Sums of squares for the gap of a qubit chain with a matrix-product ground state

On an infinite chain with the states |0⟩, |1⟩, Ω has amplitudes ⋯A(s₁)A(s₂)⋯, where
A(0) = [[3,1], [3,1]]
A(1) = [[2,2], [1,1]]
In H = Σhᵢ, each h projects 3 adjacent sites on the kernel of their density matrix in Ω. Bound the bulk gap Δ.

All bounds are rounded outwards (lower ones down, upper ones up). The percentage width comes from the printed bounds.

The entries of A(s₁)A(s₂)A(s₃) give the 3-site states that occur in Ω:
(1,1): 48|000⟩ + 28|001⟩ + 42|010⟩ + 21|011⟩ + 48|100⟩ + 28|101⟩ + 36|110⟩ + 18|111⟩
(1,2): 16|000⟩ + 28|001⟩ + 14|010⟩ + 21|011⟩ + 16|100⟩ + 28|101⟩ + 12|110⟩ + 18|111⟩
(2,1): 48|000⟩ + 28|001⟩ + 42|010⟩ + 21|011⟩ + 24|100⟩ + 14|101⟩ + 18|110⟩ + 9|111⟩
(2,2): 16|000⟩ + 28|001⟩ + 14|010⟩ + 21|011⟩ + 8|100⟩ + 14|101⟩ + 6|110⟩ + 9|111⟩
They span 4 of 8 dimensions. Products of length 2 span all 2×2 matrices and 3 sites have exactly 4 zero-energy states. So on any longer stretch those differ only by their end indices, and Ω is the infinite chain's only one. The range of h, split into the parts P that it does not mix, is the orthogonal complement, spanned by these orthogonal vectors (squared norms in brackets):
P₁: φ₁ = 7|000⟩ − 8|010⟩ (113)
P₂: φ₂ = 3|001⟩ − 4|011⟩ (25)
P₃: φ₃ = 3|100⟩ − 4|110⟩ (25)
P₄: φ₄ = 9|101⟩ − 14|111⟩ (277)

The transfer map E(X) = ΣA(s)XA(s)ᵀ is [[13,7,7,5], [11,5,5,3], [11,5,5,3], [10,4,4,2]] on X₁₁,X₁₂,X₂₁,X₂₂. From x²(x² − 25x − 52) = 0 its top eigenvalue is λ = (25 + 7√17)/2, with left eigenvector L = [[1,0.4886], [0.4886,0.3181]] and right R = [[1,0.7642], [0.7642,0.6463]]. The next in modulus is −1.93, so the correlation length is 0.379.

Upper bound. Superpose, with phases zˣ = e^(ikx), the states in which site x has B in place of A, where B(0) = 0, B(1) = e₁₂ in matrix units eᵢⱼ. A term of H feels only the copies with B under it, and each φ contributes (from unrounded λ, L and R, here and below):
φ | N = ⟨φ|BAA + zABA + z²AAB⟩ | tr(N†LNR)/‖φ‖²
φ₁ | −72ze₁₁ − 24ze₁₂ − 72ze₂₁ − 24ze₂₂ | 166.5
φ₂ | −12ze₁₁ + (−12z+8z²)e₁₂ − 12ze₂₁ + (−12z+8z²)e₂₂ | 45.77 − 24.87 cos k
φ₃ | (12−24z)e₁₁ + (4−8z)e₁₂ − 12ze₂₁ − 4ze₂₂ | 66.24 − 45.33 cos k
φ₄ | (21−28z)e₁₁ + (21−28z+24z²)e₁₂ − 14ze₂₁ + (−14z+12z²)e₂₂ | 21.25 − 27.50 cos k + 6.387 cos 2k
The sum 299.8 − 97.70 cos k + 6.387 cos 2k, over λ³tr(LR) = 38136, is the energy per site: 0.01059 at k = π. Less their component 0.0668 along Ω, copies 0,1,2,3 sites apart overlap by 0.00784, −0.00198, 0.000238, −0.0000170, and the Fourier sum of all overlaps is the squared norm per site, 0.01230. So Δ ≤ 0.861. The single mode Σₓe^(ikx)(Oₓ − ⟨O⟩)Ω with O = |0⟩⟨0| and k = π gives 0.858. Optimizing B on 1, 2, 3, 4, 5, 6 sites (4, 8, 16, 32, 64, 128 parameters, 0.09 s) gives Δ ≤ 0.857325, 0.857325, 0.857325, 0.857325, 0.857325, 0.857325 at k = π.

A short certificate, checked exactly, is M = 0.5{h₁,h₂} + 0.5{h₂,h₃} + {h₁,h₃} + ΣᵢΣ_P aᵢ(P) Pᵢ ≥ 0, where h = ΣP:
P | a₁, a₂, a₃ | 1 − Σa
P₁, P₂, P₃ | 0.05, 0.07, 0.03 | 0.85
P₄ | 0.04, 0.08, 0.03 | 0.85
The anticommutators have total weight 1 at each distance up to 2, as in H², and farther terms commute and have products ≥ 0. So the translates of M add up to at most H² − 0.85H, and Δ ≥ 0.85.

Lower bounds. Let εₘ be the least nonzero level of m consecutive terms with open ends. Terms more than 2 apart commute, so their products are ≥ 0, and ‖h‖ ≤ 1. Squaring the block and adding its translates, as Knabe did, then gives Δ ≥ (mεₘ − 2²)/(m − 2). Gosset and Mozgunov's weights j(m + 1 − j) on the terms give (225/196)(ε₈ − 8/15) at m = 8. More flexibly, a semidefinite program makes Σᵢⱼhᵢhⱼ/(m − |i − j|) − γΣhᵢ/m + Y⊗1 − 1⊗Y ≥ 0 on the block, where Y acts on the excited states of m − 1 terms, within each class of strings that they connect. Over all translates Y cancels and only distant products are missing, so H² ≥ γH and Δ ≥ γ.
m | largest matrix | εₘ ≥ | Knabe | Gosset–Mozgunov | unknowns in Y | γ | seconds
3 | 8 | 0.8976 | none | none | 24 | 0.857316 | 0.03
4 | 16 | 0.8836 | none | none | – | not run | <0.01
5 | 32 | 0.8758 | 0.126 | none | – | not run | <0.01
6 | 64 | 0.8710 | 0.3065 | 0.102 | – | not run | 0.01
7 | 128 | 0.8679 | 0.415 | 0.273 | – | not run | 0.04
8 | 256 | 0.8657 | 0.4876 | 0.381 | – | not run | 0.1

What mattered at m = 3. Each version of that inequality is limited by a worst block state (uncertified), whose products at distance 0, 1, … add up to about the best γ, in units of its energy. With Y = 0 it has 25, 50, 25% of its energy on successive terms, whereas Y forces equal shares.
version | % of its energy in the leading parts of h | products by distance | γ
Y = 0 | P₁: 51, P₂: 21, P₃: 21, P₄: 7 | 1.000, −0.154, ≈0 | 0.846
full | P₁: 41, P₂: 23, P₃: 23, P₄: 13 | 1.000, −0.143, ≈0 | 0.857316
The best trial state puts 41, 23, 23, 13% of its energy in P₁, P₂, P₃, P₄.

So 0.857316 ≤ Δ ≤ 0.857325, a width of 0.0010% of the upper bound. A ring of 14 sites has gap 0.857325 (uncertified).